The low levels of HeH₃⁴⁺ as an uneven chain

Nuclei 1–4, of charges 1, 1, 1, 2, are fixed on the z axis at 0, 0.8, 2.4 and 4. An electron in ℝ³, at distances r₁, …, r₄ from them, has H = −½Δ − 1/r₁ − 1/r₂ − 1/r₃ − 2/r₄ in atomic units. Which levels lie below −1.125, and in what order?

Bounds are rounded outwards (lower ones down, upper ones up). Gaps come from the printed bounds.

The point group is C∞v, and no two sites are equivalent. Sectors with axial angular momentum 0, 1, 2 are σ, π, δ; π is 2-fold. The second level of σ is called 2σ. One s orbital on each of the 4 sites spans 4×σ, and the 12 p orbitals span 4×σ and 4×π.

The table gives the distances Rᵢⱼ and, from their unrounded values, the potential of the other charges Zⱼ and ⟨H⟩ (rounded up) in each nucleus's own 1s orbital.
site | to 1 | to 2 | to 3 | to 4 | Σ Zⱼ/Rᵢⱼ | 1s energy
1 | 0 | 0.8 | 2.4 | 4 | 2.17 | −2.19
2 | 0.8 | 0 | 1.6 | 3.2 | 2.50 | −2.47
3 | 2.4 | 1.6 | 0 | 1.6 | 2.29 | −2.58
4 | 4 | 3.2 | 1.6 | 0 | 1.19 | −3.18

By Birman–Schwinger, the levels below −(1.5)²/2 are as many as the eigenvalues above 1.5 of Σ ZᵢPᵢₙ/n, where Zᵢ is site i's charge and Pᵢₙ projects on its shell n of Sturmians (hydrogen orbitals with exponent 1.5) in the inner product of −½Δ + 1.125. Past shell N, replacing 1/n by 0 can only lower that count, and by 1/(N+1) only raise it. The larger count is finite once 5/(N+1) < 1.5, from N = 3 on. Interval arithmetic gives these numbers of levels in each sector, and of states in all:
N | σ | π | others | states | time
2 | ≥2 | ≥0 | ≥0 | ≥2 | 6 ms
3 | 3–8 | 1–3 | 0 | 5–14 | 10 ms
4 | 4–7 | 1–2 | 0 | 6–11 | 20 ms
6 | 5–6 | 2 | 0 | 9–10 | 20 ms
8 | 5 | 2 | 0 | 9 | 40 ms
Once angular momentum 3 has no level, the centrifugal term empties all higher ones. So exactly 9 states, not counting spin, lie below −1.125.

Moving the exponent from 1.5 until a count changes encloses each level E.
level | N=4 (80 ms) | N=8 (0.1 s) | N=20 (2.4 s) | functions | last gap/(−E)
1σ | [−3.61, −2.84] | [−3.32, −3.16] | [−3.260, −3.245] | 840 | 0.5%
2σ | [−2.88, −2.38] | [−2.743, −2.681] | [−2.7254, −2.7212] | 840 | 0.2%
3σ | [−2.33, −1.62] | [−2.154, −2.062] | [−2.1251, −2.1180] | 840 | 0.3%
4σ | [−1.50, −1.14] | [−1.333, −1.289] | [−1.3156, −1.3116] | 840 | 0.3%
5σ | [−1.44, −0.86] | [−1.270, −1.214] | [−1.2523, −1.2495] | 840 | 0.2%
1π | [−1.66, −1.49] | [−1.6186, −1.6093] | [−1.61642, −1.61616] | 760 | 0.02%
2π | [−1.38, −0.99] | [−1.289, −1.267] | [−1.28378, −1.28318] | 760 | 0.05%
Of 10 pairs of levels in different sectors, these columns order 6, 8 and 10. N = 20 proves 1σ < 2σ < 3σ < 1π < 4σ < 2π < 5σ.

The first excitation, to 2σ, costs between 0.519 and 0.539.

With all lengths times 0.5, N = 20 gives 1σ in [−4.6987, −4.6958], 2σ in [−3.6256, −3.6215], 3σ in [−2.0032, −2.0010], 1π in [−2.19277, −2.19266], 4σ in [−1.6850, −1.6814], 2π in [−1.41590, −1.41569] and 5σ in [−1.4182, −1.4161]. So on the way 3σ crosses 1π and 2π crosses 5σ.